A sum of squares for three coupled anharmonic coordinates

(a) A particle in three dimensions has H = −∇² + V with V = x⁴ + x²z² + 4y⁴ + 9x² + y²/4 + yz/4 + 4z² (ħ²/2m = 1). E₀ is its lowest energy. Enclose E₀ between a sum of squares and a Gaussian.
(b) As in (a), with V = x⁴ + x²z² + 4y⁴ + 9x² + y²/2 + yz/4 + 4z².
(c) As in (a), with V = x⁴ + x²z² + 4y⁴ + 9x² + 9y² + yz/4 + 4z².

Bounds are rounded outwards (lower ones down, upper ones up). Gaps and percentages come from the rounded numbers as printed.

(a) For any real vector field W, H = ΣAᵢ†Aᵢ + U with Aᵢ = ∂ᵢ + Wᵢ and U = V + div W − |W|². So E₀ ≥ min U.

W = (11x/6, 11y/6, 11z/6) has div W = 11/2 and |W|² = 121x²/36 + 121y²/36 + 121z²/36, so
  U = x⁴ + x²z² + 4y⁴ + 203x²/36 − 28y²/9 + yz/4 + 23z²/36 + 11/2
    = (x² − 5y²/6 + 23/72)² + (119/36)(y² − 37/84)² + 5x²y²/3 + x²z² + 5x² + (1/3)(y + 3z/8)² + 341z²/576 + 899/189
and E₀ ≥ 899/189 > 4.75.

W = (61x/20, 17y/10, 39z/20) has div W = 67/10 and |W|² = 3721x²/400 + 289y²/100 + 1521z²/400, so
  U = x⁴ + x²z² + 4y⁴ − 121x²/400 − 66y²/25 + yz/4 + 79z²/400 + 67/10
    = (x² − 121/800)² + 4(y² − 421/1200)² + x²z² + (1/6)(y + 3z/4)² + 83z²/800 + 56999/9216
and E₀ ≥ 56999/9216 > 6.18.

Upper bound. Let ψ² be Gaussian with covariance C = [[α, 0, 0], [0, β, κ], [0, κ, δ]] and mean 0, so that its kinetic energy is tr C⁻¹/4. Here ⟨V⟩ = 3α² + αδ + 12β² + 9α + β/4 + κ/4 + 4δ. With α = 1/6, β = 5/24, δ = 1/4 and κ = −1/300, E₀ ≤ (3/2 + 11250/9373 + 9375/9373) + (1/12 + 1/24 + 25/48 + 3/2 + 5/96 − 1/1200 + 1) < 6.90.

So 6.18 ≤ E₀ ≤ 6.90, a gap of 11% of the zero-point energy. Numerically (uncertified) E₀ ≈ 6.857. On the same scale the lower bounds 4.75 and 6.18 miss it by 31% and 9.9%, and the upper by 0.63%.

(b) W = (19x/10, 19y/10, 19z/10) has div W = 57/10 and |W|² = 361x²/100 + 361y²/100 + 361z²/100, so
  U = x⁴ + x²z² + 4y⁴ + 539x²/100 − 311y²/100 + yz/4 + 39z²/100 + 57/10
    = (x² + 39/200)² + 4(y² − 321/800)² + x²z² + 5x² + (1/10)(y + 5z/4)² + 187z²/800 + 6423/1280
and E₀ ≥ 6423/1280 > 5.017.

W = (49x/16, 13y/8, 31z/16) has div W = 53/8 and |W|² = 2401x²/256 + 169y²/64 + 961z²/256, so
  U = x⁴ + x²z² + 4y⁴ − 97x²/256 − 137y²/64 + yz/4 + 63z²/256 + 53/8
    = (x² − y²/6 − 97/512)² + (143/36)(y² − 993/3328)² + x²y²/3 + x²z² + (1/6)(y + 3z/4)² + 39z²/256 + 166013/26624
and E₀ ≥ 166013/26624 > 6.235.

W = (46x/15, 5y/3 + z/30, y/30 + 59z/30) has div W = 67/10 and |W|² = 2116x²/225 + 2501y²/900 + 109yz/450 + 1741z²/450, so
  U = x⁴ + x²z² + 4y⁴ − 91x²/225 − 2051y²/900 + 7yz/900 + 59z²/450 + 67/10
    = (x² − 91/450)² + 4(y² − 131/450)² + x²z² + (1/20)(y + 7z/90)² + 21191z²/162000 + 51193/8100
and E₀ ≥ 51193/8100 > 6.320.

Upper bound. Here ⟨V⟩ = 3α² + αδ + 12β² + 9α + β/2 + κ/4 + 4δ. With α = 3/20, β = 1/5, δ = 1/4 and κ = 0, E₀ ≤ (5/3 + 5/4 + 1) + (27/400 + 3/80 + 12/25 + 27/20 + 1/10 + 1) = 4171/600 < 6.952.

So 6.320 ≤ E₀ ≤ 6.952, a gap of 9.1% of the zero-point energy. Numerically (uncertified) E₀ ≈ 6.9121. On the same scale the lower bounds 5.017, 6.235 and 6.320 miss it by 27%, 9.8% and 8.6%, and the upper by 0.58%.

(c) W = (39x/20, 39y/20, 39z/20) has div W = 117/20 and |W|² = 1521x²/400 + 1521y²/400 + 1521z²/400, so
  U = x⁴ + x²z² + 4y⁴ + 2079x²/400 + 2079y²/400 + yz/4 + 79z²/400 + 117/20
    = (x² − y²/4 − 21/800)² + (63/16)(y² − 1/120)² + x²y²/2 + x²z² + 21x²/4 + (21/4)(y + z/42)² + 817z²/4200 + 467923/80000
and E₀ ≥ 467923/80000 > 5.849.

Upper bound. Here ⟨V⟩ = 3α² + αδ + 12β² + 9α + 9β + κ/4 + 4δ. With α = 3/20, β = 3/20, δ = 1/4 and κ = 0, E₀ ≤ (5/3 + 5/3 + 1) + (27/400 + 3/80 + 27/100 + 27/20 + 27/20 + 1) = 1009/120 < 8.409.

So 5.849 ≤ E₀ ≤ 8.409, a gap of 31% of the zero-point energy. Numerically (uncertified) E₀ ≈ 8.3929. On the same scale the lower bound misses it by 30%, and the upper by 0.19%.